A quantum dot of eleven unit cubes in two layers

Layer 1:
· · · ·
A B C ·
· D E ·

Layer 2:
· F · ·
· G H I
· J K ·

Layers are stacked along z, with x to the right and y up the page. Bound the lowest eigenvalue λ of the continuum −∇² in the union of A to K, with ψ = 0 on its surface. How is the kinetic energy shared between the directions?

Bounds, including the ranges in percent, are rounded outwards (lower ones down, upper ones up). Gaps and those ranges come from the printed bounds.

Enlarging the dot lowers λ, so the enclosing 4×3×2 box gives λ ≥ π²(1/16 + 1/9 + 1/4) ≥ 4.180. The ball of the same volume 11, with a radius just under 1.3797, lies lower too (Faber–Krahn), so λ ≥ π²/1.3797² ≥ 5.184. Along a wall-to-wall chord of length ℓ, the kinetic energy is at least π²/ℓ² per unit probability. Summed over the axis-parallel chords through a point, 1/ℓ² is 1/9 + 1/9 + 1/4 = 17/36 in G; 1/9 + 1/4 + 1/4 = 11/18 in B, C, H and J; 1/4 + 1/4 + 1/4 = 3/4 in D, E and K; 1/9 + 1 + 1 = 19/9 in A, F and I. So λ ≥ 17π²/36 ≥ 4.660.

A plane section, which costs at least its own lowest level (certified separately), can replace two of the chords. Each cube then pays for its section and for the chord normal to it.

normal | sections and their lower bounds | a cheapest cube | λ ≥
x | BDFGJ 4.69; CEHK 4.93; A, I 19.73 | B: 4.69 + π²/9 | 5.78
y | ABCGHI 4.49; DEJK 4.93; F 19.73 | G: 4.49 + π²/9 | 5.58
z | FGHIJK 4.47; ABCDE 4.69 | G: 4.47 + π²/4 | 6.93

The inscribed 2×2×2 box BCDEGHJK gives λ ≤ 3π²/4 ≤ 7.403. A better trial state mixes the normalized ground states of four boxes, each extended by zero: u₁ on BCDEGHJK (2×2×2, level 7.403), u₂ on ABC (3×1×1, level 20.84), u₃ on FGJ (1×3×1, level 20.84) and u₄ on GHI (3×1×1, level 20.84). Where they overlap, (∫uᵢuⱼ, ∫∇uᵢ·∇uⱼ) is (0.291, 1.77) for u₁u₂, u₁u₃ and u₁u₄; (0.256, 3.10) for u₃u₄. These are rounded to the safe side, and ψ = 100u₁ + 3u₂ + 3u₃ + 3u₄ has ∫ψ² ≥ 10555.408 and ∫|∇ψ|² ≤ 77834.48, so λ ≤ 7.374.

Hersch's method gives each shared face its own number p, and adds p∫ψ² over that face to the energy on one side and −p∫ψ² on the other, which changes nothing in total. Each cube then separates into intervals with these Robin coefficients at their ends (∞ at walls), and λ is at least the lowest cube's level. The table gives each interval's two coefficients and its ground state, with rounded constants and coordinates measured within the cube, and adds up the exact levels, each rounded down.

cube | x ends: ground state | y | z | level ≥
A | (∞, −3.57): sinh(3.56x) | (∞, ∞): sin(πy) | (∞, ∞): sin(πz) | −12.71 + 9.86 + 9.86 = 7.01
B | (3.57, −0.01): sin(1.23x + 0.33) | (0.3, ∞): sin(1.74(1−y)) | (∞, 0.01): sin(1.58z) | 1.51 + 3.03 + 2.48 = 7.02
C | (0.01, ∞): sin(1.58(1−x)) | (0.07, ∞): sin(1.61(1−y)) | (∞, −0.25): sin(1.39z) | 2.48 + 2.60 + 1.94 = 7.02
D | (∞, 0.06): sin(1.61x) | (∞, −0.3): sin(1.35y) | (∞, 0.07): sin(1.61z) | 2.58 + 1.82 + 2.60 = 7.00
E | (−0.06, ∞): sin(1.53(1−x)) | (∞, −0.07): sin(1.52y) | (∞, −0.06): sin(1.53z) | 2.34 + 2.32 + 2.34 = 7.00
F | (∞, ∞): sin(πx) | (−3.57, ∞): sinh(3.56(1−y)) | (∞, ∞): sin(πz) | 9.86 − 12.71 + 9.86 = 7.01
G | (∞, 0.26): sin(1.72x) | (0.06, 3.57): sin(1.27(1−y) + 0.34) | (−0.01, ∞): sin(1.56(1−z)) | 2.96 + 1.62 + 2.44 = 7.02
H | (−0.26, 3.57): sin(1.04(1−x) + 0.28) | (0.28, ∞): sin(1.73(1−y)) | (0.25, ∞): sin(1.72(1−z)) | 1.08 + 2.99 + 2.94 = 7.01
I | (−3.57, ∞): sinh(3.56(1−x)) | (∞, ∞): sin(πy) | (∞, ∞): sin(πz) | −12.71 + 9.86 + 9.86 = 7.01
J | (∞, −0.05): sin(1.54x) | (∞, −0.06): sin(1.53y) | (−0.07, ∞): sin(1.52(1−z)) | 2.36 + 2.34 + 2.32 = 7.02
K | (0.05, ∞): sin(1.60(1−x)) | (∞, −0.28): sin(1.37y) | (0.06, ∞): sin(1.61(1−z)) | 2.56 + 1.87 + 2.58 = 7.01

Hence λ ≥ 7.00, set by D and E, which beats the planes' 6.93. Subdividing tightens this. Each row below uses the optimal p on its grid for the lower bound, and Rayleigh–Ritz with piecewise triquadratic functions for the upper one. Graded parts grow as 1:3:5 from both ends.

parts per side | numbers p | functions | lower | upper | gap/upper | time
1 | 15 | 33 | 7.02 | 7.32 | 4.1% | 10 ms
2 equal | 192 | 451 | 7.09 | 7.23 | 1.9% | 40 ms
4 equal | 1824 | 4551 | 7.146 | 7.212 | 0.92% | 0.4 s
4 graded | 1824 | 4551 | 7.165 | 7.207 | 0.58% | 0.4 s
6 graded | 6480 | 16523 | 7.182 | 7.204 | 0.31% | 3.1 s

Let T be the ground state's kinetic energy along one axis. Multiplying that term by t is the same as dividing lengths along the axis by √t, and the new level is at most 7.204 + (t − 1)T.

axis | t | lower | upper | hence
x | 0.64 | 6.344 | 6.376 | T ≤ 2.39
x | 1.44 | 8.140 | 8.199 | T ≥ 2.12
y | 0.64 | 6.296 | 6.335 | T ≤ 2.53
y | 1.44 | 8.206 | 8.256 | T ≥ 2.27
z | 0.64 | 6.251 | 6.296 | T ≤ 2.65
z | 1.44 | 8.272 | 8.313 | T ≥ 2.42

With 7.182 ≤ λ ≤ 7.204, T is 29% to 34% of λ along x (the best trial state has 31.7%), 31% to 36% of λ along y (the best trial state has 33.3%) and 33% to 37% of λ along z (the best trial state has 35.0%).